How much frustration a ferromagnet on a modulated body-centred cubic lattice survives, J = (J₁, −0.5, −1)

Spins 1/2 sit on an infinite body-centred cubic lattice with a periodic pattern of couplings. Its 3D cell has five sites (A1 to A4, B), and A2(−1,0,0) is A2 shifted by (−1,0,0) cells. Each cell's 20 bonds form three symmetry classes:
class 1, J₁ > 0: A1–A2, A1–A2(−1,0,0), A3–A4, A3–A4(−1,0,0) (making chains)
class 2, J₂ = −0.5: A1–A3(0,0,1), A1–A3(−1,0,1), A1–A4(0,−1,1), A1–A4(−1,−1,1), A2–A3, A2–A3(−1,0,0), A2–A4(0,−1,0), A2–A4(−1,−1,0) (making one-dimensional strands)
class 3, J₃ = −1: A1–B(0,−1,0), A1–B(−1,−1,0), A2–B, A2–B(−1,0,0), A3–B(0,0,−1), A3–B(−1,0,−1), A4–B, A4–B(1,0,0) (making one-dimensional strands)
H = Σ J Sᵢ·Sⱼ counts each bond once, with ħ = 1. Bound J₁*, the largest J₁ at which the fully polarized state is a ground state.

Bounds are rounded outwards (lower ones down, upper ones up), and a tiny safety margin can shift even round values. Gaps come from the printed bounds.

Let p₁, p₂, p₃ average the singlet projector Π = 1/4 − S·S by class. A cell's energy exceeds the polarized state's by −4J₁p₁ + 4p₂ + 8p₃. Three spins obey aΠ₁₂ + bΠ₂₃ ≥ Π₁₃/(1/a + 1/b) for a, b > 0, like conductances in series. The path A1–B(0,−1,0)–A4(0,−1,0)–A2 spans a class-1 bond. Sharing each ferromagnetic coupling among that path's symmetry copies gives 1 to its one class-2 bond and 1 to each of its two class-3 bonds. So J₁* ≥ 1/(1 + 2 × 1) = 1/3.

To test a magnon, tilt the spins by small angles proportional to u = −1, 1, 1, −1, 0 on A1, A2, A3, A4, B, changing sign with each step along the second or third axis. A bond's Π is then proportional to (Δu)², and by class Σ(Δu)² is 4 × 2² = 16, 0 and 8 × 1² = 8. So J₁* ≤ 8/16 = 1/2 = 0.5.

Each of these optimized states lies below the polarized one for J₁ over its entry, by interval arithmetic.
state | J₁* ≤
ten unentangled spins, repeated by (1,0,0) (1,−1,1) (0,1,1), with p₁ = 0.12 | 0.536
one 16-site and one 4-site cluster, repeated by (2,0,0) (1,−1,−1) (0,1,−1), with p₁ = 0.17 | 0.536
one 16-site and one 4-site cluster joined by five 4-site gates, repeated by (2,0,0) (1,−1,1) (1,−1,−1), with p₁ = 0.20 | 0.535
A search for compact bound states of two, three or four magnons found none that beats one magnon.

Spread the coefficients of −4J₁p₁ + 4p₂ + 8p₃ over a cluster to make an operator W, perhaps with added terms whose weights cancel over equivalent places. If W ≥ 0, then summing its symmetry copies shows that no state lies below the polarized one, so J₁* ≥ J₁. Here are five of 47 clusters tried with tuned weights, each the best trade-off of bound and simplicity in its size range:
I, a square with one of its 20 neighbours: A1, A2, B(−1,0,0), A3(0,0,1), A1(0,1,0)
II, A1 with six of its eight neighbours and one further site: A1, A2, A2(−1,0,0), A4(−1,−1,0), B(0,−1,0), B(−1,−1,0), A3(0,0,1), A3(−1,0,1)
III, a class-3 square with seven of its 20 neighbours: A1, B(0,−1,0), A3(0,−1,1), B(−1,−1,0), A2(0,−1,0), A4(0,−1,1), A4(−1,−1,1), A1(0,−1,0), A1(1,−1,0), A1(1,0,0), A1(−1,0,0)
IV, B with its eight neighbours and four further sites: B, A2, A4, A1(0,1,0), A2(1,0,0), A3(0,0,1), A4(−1,0,0), A1(1,1,0), A3(1,0,1), A3, A1(1,0,0), A2(0,1,0), A4(0,0,1)
V, B with its eight neighbours and six further sites: B, A2, A4, A1(0,1,0), A2(1,0,0), A3(0,0,1), A4(−1,0,0), A1(1,1,0), A3(1,0,1), B(1,0,0), B(−1,0,0), A3, A1(1,0,0), A2(0,1,0), A4(0,0,1)
The table has the best J₁ at which a search by Newton's method certified each, to 0.001, with the number of free weights in brackets.
cluster | sites | equal weights | tuned weights | added pair terms | added four-site terms | gap relative to 0.500 | seconds
I | 5 | 0.249 | 0.333 (2) | 0.333 (3) | none free | 33% | 0.2
II | 8 | 0.249 | 0.333 (2) | 0.333 (4) | none free | 33% | 0.6
III | 11 | 0.246 | 0.333 (6) | 0.333 (12) | 0.333 (43) | 33% | 5
IV | 13 | 0.333 | none free | none free | not run | 33% | 0.6
V | 15 | 0.333 | 0.333 (1) | none free | not run | 33% | 10

At J₁ = 0.33, number the sites of I from 1 to 5 and share out these weights evenly:
Π, class 1, total −1.32: −1.32 over 1–2
Π, class 2, total 4: 4 over 1–4
Π, class 3, total 8: 3.98 over 2–3; 4 over 3–4; 0.02 over 3–5
Interval Cholesky factorization proves W ≥ 0.0088 outside the polarized multiplet, where it vanishes, so J₁* ≥ 0.33. The table's 0.333 comes from a separate certificate at that J₁, with the weights tuned to seven decimals.

No cluster here improves on the 1/3 found by hand. So 0.333 ≤ J₁* ≤ 0.500. No state tried beats the single magnon's 0.500, but the bounds leave room for one.